Sturm sequences for a spin-1 condensate of 17 atoms

Three boson modes hold 17 atoms with n₊ = n₋, and H = Un₀n₊ + δn₊ + g(a₊†a₋†a₀² + h.c.). Enclose the two lowest levels E₀ and E₁ for
  (a) U = −1, δ = −6, g = 1
  (b) U = −1, δ = 8, g = 1
  (c) U = 1, δ = −3, g = 1

Bounds are rounded outwards (lower ones down, upper ones up), and square roots are rounded up. Percentages come from the rounded numbers as printed, and are rounded up.

(a) In the states with n₊ = k, for k = 0 to 8, H is tridiagonal, and the squared element from k to k + 1 is cₖ = g²(k + 1)²(17 − 2k)(16 − 2k). The diagonal is d = (0, −21, −38, −51, −60, −65, −66, −63, −56), and c = (272, 840, 1404, 1760, 1800, 1512, 980, 384). With √c ≤ (16.5, 29, 37.5, 42, 42.5, 38.9, 31.4, 19.6), Gershgorin gives E₀ ≥ −146.4. Gaussian elimination writes H − E as a sum of squares, weighted by the pivots q₀ = d₀ − E and qₖ₊₁ = dₖ₊₁ − E − cₖ/qₖ. By Sylvester's law of inertia, as many are negative as there are levels below E. They are exact fractions, shown rounded:
E | pivots (rounded) | levels below E
−133 | 133.00, 109.95, 87.36, 65.93, 46.30, 29.13, 15.09, 5.05, 1.00 | 0
−132 | 132.00, 108.94, 86.29, 64.73, 44.81, 26.83, 9.65, −32.60, 87.78 | 1
−105 | 105.00, 81.41, 56.68, 29.23, −15.21, 158.33, 29.45, 8.72, 4.98 | 1
−104 | 104.00, 80.38, 55.55, 27.73, −19.48, 131.41, 26.49, 4.01, −47.76 | 2
So −133 < E₀ < −132 and −105 < E₁ < −104. E₁ − E₀ is 28 to within 3.6%.

(b) The diagonal is d = (0, −7, −10, −9, −4, 5, 18, 35, 56), and c = (272, 840, 1404, 1760, 1800, 1512, 980, 384). With √c ≤ (16.5, 29, 37.5, 42, 42.5, 38.9, 31.4, 19.6), Gershgorin gives E₀ ≥ −88.5.
E | pivots (rounded) | levels below E
−76 | 76.00, 65.42, 53.16, 40.59, 28.64, 18.15, 10.69, 19.28, 112.09 | 0
−75 | 75.00, 64.37, 51.95, 38.97, 25.84, 10.35, −53.13, 128.45, 128.01 | 1
−48 | 48.00, 35.33, 14.23, −59.69, 73.49, 28.51, 12.96, 7.37, 51.89 | 1
−47 | 47.00, 34.21, 12.45, −74.79, 66.53, 24.95, 4.39, −141.36, 105.72 | 2
So −76 < E₀ < −75 and −48 < E₁ < −47. E₁ − E₀ is 28 to within 3.6%.

(c) The diagonal is d = (0, 12, 20, 24, 24, 20, 12, 0, −16), and c = (272, 840, 1404, 1760, 1800, 1512, 980, 384). With √c ≤ (16.5, 29, 37.5, 42, 42.5, 38.9, 31.4, 19.6), Gershgorin gives E₀ ≥ −61.4.
E | pivots (rounded) | levels below E
−54 | 54.00, 60.96, 60.22, 54.69, 45.82, 34.71, 22.44, 10.33, 0.84 | 0
−53.9 | 53.90, 60.85, 60.10, 54.54, 45.63, 34.45, 22.01, 9.38, −3.05 | 1
−38.3 | 38.30, 43.20, 38.85, 26.17, −4.96, 420.88, 46.71, 17.32, 0.13 | 1
−38.2 | 38.20, 43.08, 38.70, 25.92, −5.70, 374.22, 46.16, 16.97, −0.43 | 2
So −54 < E₀ < −53.9 and −38.3 < E₁ < −38.2. E₁ − E₀ is 15.7 to within 0.7%.